Sturmian bounds for H₁₁¹⁰⁺ as a capped pentagonal antiprism

Nuclei 1–5 (charge 1) are at height z = 0.4, 0.85 from the z axis, at azimuths 0°, 72°, …, 288°; nuclei 6–10 (charge 1) are at height z = −0.4, 0.85 from the z axis, at azimuths 36°, 108°, …, 324°; nucleus 11 (charge 1) is at (0,0,1.4). They are held fixed. An electron in ℝ³, at distances r₁, …, r₁₁ from them, has H = −½Δ − 1/r₁ − … − 1/r₁₁ in atomic units. We enclose its ground energy E.

Bounds are rounded outwards (lower ones down, upper ones up), and the ratios Mv/v up for E's lower bound and down for its upper one. Gaps and percentages of −E come from the printed bounds.

The point group C₅v makes the sites within {1–5} and {6–10} equivalent. The table gives the distances Rᵢⱼ, the potential of the other charges Zⱼ, and ⟨H⟩ (rounded up) in each nucleus's own 1s orbital. Distances, overlaps and matrices are shown rounded, but used unrounded.
site | to 1–5 | to 6–10 | to 11 | Σ Zⱼ/Rᵢⱼ | 1s energy
1 | 0.999 (×2), 1.62 (×2) | 0.957 (×2), 1.59 (×2), 1.88 | 1.31 | 7.88 | −6.80
6 | 0.957 (×2), 1.59 (×2), 1.88 | 0.999 (×2), 1.62 (×2) | 1.99 | 7.62 | −6.64
11 | 1.31 (×5) | 1.99 (×5) | – | 6.32 | −6.04
Site 1 gives E ≤ −6.80, and merging all 11 units of charge gives E ≥ −60.5.

In the inner product of −½Δ + k²/2, k/rᵢ = Σₙ Pᵢₙ/n, where Pᵢₙ projects on the n² Sturmians of shell n about site i (hydrogen orbitals, all with exponent k). So H ≥ −k²/2 exactly when K = Σ ZᵢPᵢₙ/n is at most k (Birman–Schwinger). Past shell N, replacing 1/n by 1/(N+1) raises K and gives a lower bound on E, while replacing it by 0 gives an upper bound. As Σₙ Pᵢₙ = 1, either leaves a finite matrix.

For N = 1, K ≤ 5.5 + ½Σ ZᵢPᵢ₁, and that sum's nonzero eigenvalues are those of Mᵢⱼ = S(Rᵢⱼ)Zⱼ, with the overlap S(R) = (1+kR)e^(−kR). For a positive v, the top one lies between the least and greatest (Mv)ᵢ/vᵢ (Collatz–Wielandt). At k = 6.1, S(0.957) = 0.020, S(0.999) = 0.016, S(1.31) = 0.0030, S(1.59) = 0.00065, S(1.62) = 0.00057 and the rest are under 0.0005. Here are M, with its columns summed over equivalent sites, and a v:
M | 1–5 | 6–10 | 11 | v | Mv/v
1 | 1.033 | 0.041 | 0.003 | 1 | 1.078
6 | 0.041 | 1.033 | <0.001 | 1 | 1.075
11 | 0.015 | <0.001 | 1 | 1 | 1.016
So K ≤ 5.5 + 1.078/2 ≤ 6.1, and E ≥ −18.605.
For the upper bound, K ≥ Σ ZᵢPᵢ₁. At k = 2.55, S(0.957) = 0.300, S(0.999) = 0.278, S(1.31) = 0.153, S(1.59) = 0.087, S(1.62) = 0.083, S(1.88) = 0.048 and S(1.99) = 0.038. Here are M, with its columns summed over equivalent sites, and a v:
M | 1–5 | 6–10 | 11 | v | Mv/v
1 | 1.721 | 0.822 | 0.153 | 2 | 2.620
6 | 0.822 | 1.721 | 0.038 | 2 | 2.562
11 | 0.765 | 0.190 | 1 | 1 | 2.909
So K reaches 2.562 ≥ 2.55, and E ≤ −3.25125.

More shells, with k tuned, give these bounds in interval arithmetic. Only functions invariant under C₅v are needed, as the ground state is positive.
N | functions | tail 11/(N+1) | lower | upper | gap/(−E) | time
1 | 3 | 11/2 | −18.3 | −3.3 | 161% | 30 ms
2 | 11 | 11/3 | −10.9 | −5.7 | 56% | 30 ms
3 | 26 | 11/4 | −9.57 | −7.79 | 19% | 20 ms
4 | 50 | 11/5 | −9.38 | −8.93 | 4.8% | 30 ms
6 | 134 | 11/7 | −9.335 | −9.299 | 0.39% | 50 ms
8 | 282 | 11/9 | −9.328 | −9.314 | 0.15% | 0.1 s
12 | 837 | 11/13 | −9.3244 | −9.3198 | 0.049% | 1.1 s
16 | 1856 | 11/17 | −9.3236 | −9.3216 | 0.021% | 7.7 s
From N = 8 to 16 the gap falls like N^−2.8. The upper bound passes site 1's −6.80 by N = 3. An uncertified Ritz calculation in 509 Gaussians gives −9.3227.

A cut only misprices the weight beyond it. Here, uncertified, are the N = 16 trial state's weights ⟨Pᵢₙ⟩ in percent, the Gaussians' ⟨1/rᵢ⟩ = −∂E/∂Zᵢ, and the same derivative of the N = 2 lower bound.
site | n=1 | 2 | 3 | 4 | 5 | 6 | n>6 | ⟨1/rᵢ⟩ | at N=2
1 | 9.8 | 26.9 | 34.8 | 20.9 | 5.8 | 1.0 | 0.8 | 1.04 | 1.55
6 | 7.6 | 23.8 | 35.1 | 24.0 | 7.5 | 1.1 | 0.9 | 0.980 | 1.52
11 | 1.6 | 9.3 | 27.2 | 37.0 | 20.2 | 3.3 | 1.4 | 0.736 | 1.23
So ⟨−½Δ⟩ ≈ −9.323 + 5×1.04 + 5×0.980 + 0.736 ≈ 1.5. Cutting only some sites from 12 shells to 2 drops the lower bound from −9.325 to −9.854 for {6–10} (5.7% of −E), −9.761 for {1–5} (4.7%) and −9.506 for {11} (1.9%).

Multiplying every length by t, at N = 12, with the nuclear repulsion U ≥ 41.90/t:
t | E | gap/(−E) | E + U at least
0.25 | [−25.9849, −25.9818] | 0.012% | 141
0.5 | [−16.1688, −16.1650] | 0.024% | 67.6
0.75 | [−11.8059, −11.8016] | 0.036% | 44.0
1 | [−9.3244, −9.3198] | 0.049% | 32.5
1.25 | [−7.7180, −7.7129] | 0.066% | 25.8
1.5 | [−6.5910, −6.5854] | 0.085% | 21.3
2 | [−5.1119, −5.1048] | 0.14% | 15.8
E rises with t (Lieb–Simon), so each row's lower bound holds out to the next, starting from −60.5 at t = 0. That keeps E + U above hydrogen's −0.5 for all t ≤ 2.